Temple's bound for an excited level of HeH₇⁸⁺ as a piece of the simple cubic lattice

Nuclei 1–8, of charges 1, 1, 2, 1, 1, 1, 1, 1, are fixed at (0,0,0), (0,0,1), (0,0,2), (0,1,1), (0,1,2), (1,0,1), (1,0,2) and (1,1,2). An electron in ℝ³, at distances r₁, …, r₈ from them, has H = −½Δ − 1/r₁ − 1/r₂ − 2/r₃ − 1/r₄ − … − 1/r₈ in atomic units. We enclose the lowest level E that transforms like x−y under Cs, about the centroid, from a trial function's mean ⟨H⟩ and variance σ².

Bounds are rounded outwards (lower ones down, upper ones up), and gaps come from the printed numbers. Each basis's ⟨H⟩ and Eckart's numerator are rounded up, and ρ and Eckart's denominator down.

The point group Cs makes the sites within {4,6} and {5,7} equivalent. The distances, which the sums use unrounded, are
site | to 1 | to 2 | to 3 | to 4 | to 5 | to 6 | to 7 | to 8 | others' charge/distance, summed
1 | 0 | 1 | 2 | 1.41 | 2.24 | 1.41 | 2.24 | 2.45 | 4.72
2 | 1 | 0 | 1 | 1 | 1.41 | 1 | 1.41 | 1.73 | 6.99
3 | 2 | 1 | 0 | 1.41 | 1 | 1.41 | 1 | 1.41 | 5.62
4 | 1.41 | 1 | 1.41 | 0 | 1 | 1.41 | 1.73 | 1.41 | 6.11
5 | 2.24 | 1.41 | 1 | 1 | 0 | 1.73 | 1.41 | 1 | 6.44
8 | 2.45 | 1.73 | 1.41 | 1.41 | 1 | 1.41 | 1 | 0 | 5.81

All trial functions below have E's symmetry. If ρ is at most the next level of that symmetry, then ⟨(H−E)(H−ρ)⟩ ≥ 0, so E ≥ ⟨H⟩ − σ²/(ρ − ⟨H⟩) once ⟨H⟩ < ρ. Birman–Schwinger with N Sturmian shells on each of the 8 sites and a bounded tail certifies these floors under the first three such levels:
N | lowest | second | third | time
2 | −7.21 | −6.57 | −5.68 | 50 ms
4 | −5.82 | −4.22 | −3.74 | 60 ms
6 | −5.75 | −4.07 | −3.66 | 0.1 s
8 | −5.74 | −4.06 | −3.65 | 0.7 s
10 | −5.736 | −4.046 | −3.641 | 3.8 s
So take ρ = −4.05.

As a first trial function u, add up
2e^(−0.5rᵢ²) + 8e^(−2.5rᵢ²) + e^(−15rᵢ²) for i = 4, and its negative for i = 6;
3e^(−0.5rᵢ²) + 10e^(−2.5rᵢ²) + e^(−15rᵢ²) for i = 5, and its negative for i = 7.
With T = −½Δ and V = T − H, normalized u has ⟨T⟩ = 2.38, ⟨V⟩ = 7.90, ‖Tu‖² = 10.66, 2⟨Tu,Vu⟩ = 46.72 and ⟨V²⟩ = 68.40. So ⟨H⟩ is in [−5.52, −5.51] and σ² = ‖Hu‖² − ⟨H⟩² ≈ 10.66 − 46.72 + 68.40 − 30.41, from unrounded integrals, is at most 1.94, which gives E ≥ −5.52 − 1.94/1.46 ≥ −6.85.

Now give each site Gaussians with exponents 0.05×2.5ʲ, j = 0–32 for s, 0–16 for p, 0–7 for d and 2–5 for f, and keep their combinations of that symmetry; the interval integrals take 103 s. Temple uses the Ritz vector, and Lehmann's bound is Temple's maximized over the basis, which grows in j or in angular momentum, whichever gives the smaller σ². The split is the percentage of σ² within 0.05 of a site, from 0.05 to 0.5, and beyond 0.5 (uncertified).
basis | size | ⟨H⟩ | σ² ≤ | split | Temple | Lehmann | its gap/(−E)
s, j≤4 | 10 | −5.553 | 1.99 | 28/48/24 | −6.88 | −6.69 | 20%
s, j≤7 | 16 | −5.577 | 1.20 | 39/28/33 | −6.37 | −6.25 | 12%
sp, j≤7 | 96 | −5.727 | 0.532 | 79/15/6 | −6.05 | −6.02 | 5.1%
sp, j≤11 | 144 | −5.7276 | 0.133 | 65/11/24 | −5.807 | −5.801 | 1.3%
sp, j≤16 | 204 | −5.7276 | 0.0557 | 17/26/57 | −5.761 | −5.757 | 0.51%
spd, j≤16 | 348 | −5.73159 | 0.0101 | 85/6/9 | −5.7376 | −5.7374 | 0.10%
spd, j≤21 | 358 | −5.73159 | 0.00244 | 39/22/39 | −5.7331 | −5.7329 | 0.023%
spdf, j≤21 | 462 | −5.731639 | 0.000939 | 93/3/4 | −5.73220 | −5.73219 | 0.0096%
spdf, j≤26 | 472 | −5.7316398 | 0.000158 | 57/18/25 | −5.731734 | −5.731727 | 0.0015%
spdf, j≤32 | 484 | −5.7316398 | 7.51×10⁻⁵ | 10/37/53 | −5.731685 | −5.731679 | 0.00068%
In the last row Temple's bound is 7.51×10⁻⁵/1.68 ≈ 4.5×10⁻⁵ under ⟨H⟩, and beats the Sturmian floor −5.736.

Raising the top exponent from 1.1×10⁷ to 1.1×10⁹ divides σ² by 5.9 and lifts Temple's bound by 0.00047, while the unrounded ⟨H⟩ moves by less than 10⁻⁹. A missing cusp costs variance in proportion to (charge × ψ)² at the site. The best ψ has |ψ| < 0.0001 at {1}, |ψ| < 0.0001 at {2}, |ψ| < 0.0001 at {3}, |ψ| = 0.59 at {4,6}, |ψ| = 0.69 at {5,7} and |ψ| < 0.0001 at {8}, which, counting every site, predicts shares of <1%, <1%, <1%, 42%, 58% and <1%; within 0.05 of the sites, the row spdf, j≤21 has <1%, <1%, <1%, 42%, 58% and <1%.

Leaving out some of the 484 functions moves the two unrounded bounds as follows:
left out | ⟨H⟩ rises by | Lehmann falls by
j>11 | 2.6×10⁻⁶ | 0.048
exponents up to 0.125 | 2.3×10⁻⁷ | 1.4×10⁻⁶
p | 0.0025 | 0.031
d | 0.0018 | 0.011
f | 4.7×10⁻⁵ | 0.00064
those on {1} | 1.1×10⁻⁵ | 0.00014
those on {2} | 0.00013 | 0.0023
those on {3} | 0.00084 | 0.0090
those on {4,6} | 0.011 | 0.018
those on {5,7} | 0.014 | 0.025
those on {8} | 5.6×10⁻⁵ | 0.0012

The second level's floor from N = 2, −6.57, is under E itself and can't serve as ρ. With ρ = −4.22 from N = 4, Temple's last gap would be 5.0×10⁻⁵ in place of 4.5×10⁻⁵. Lehmann's method with two levels under ρ = −3.65 gives E ≥ −5.731672. Its floor for the second level of this symmetry, with the second Ritz value, puts that level in [−4.04109, −4.04093], which is [1.69054, 1.69075] above E. By Eckart's inequality, at most (⟨H⟩ − E)/(ρ − E) ≤ 3.3×10⁻⁵/1.68 ≤ 2.0×10⁻⁵ of the last Ritz vector's squared norm lies outside the true state. Altogether −5.731672 ≤ E ≤ −5.7316398.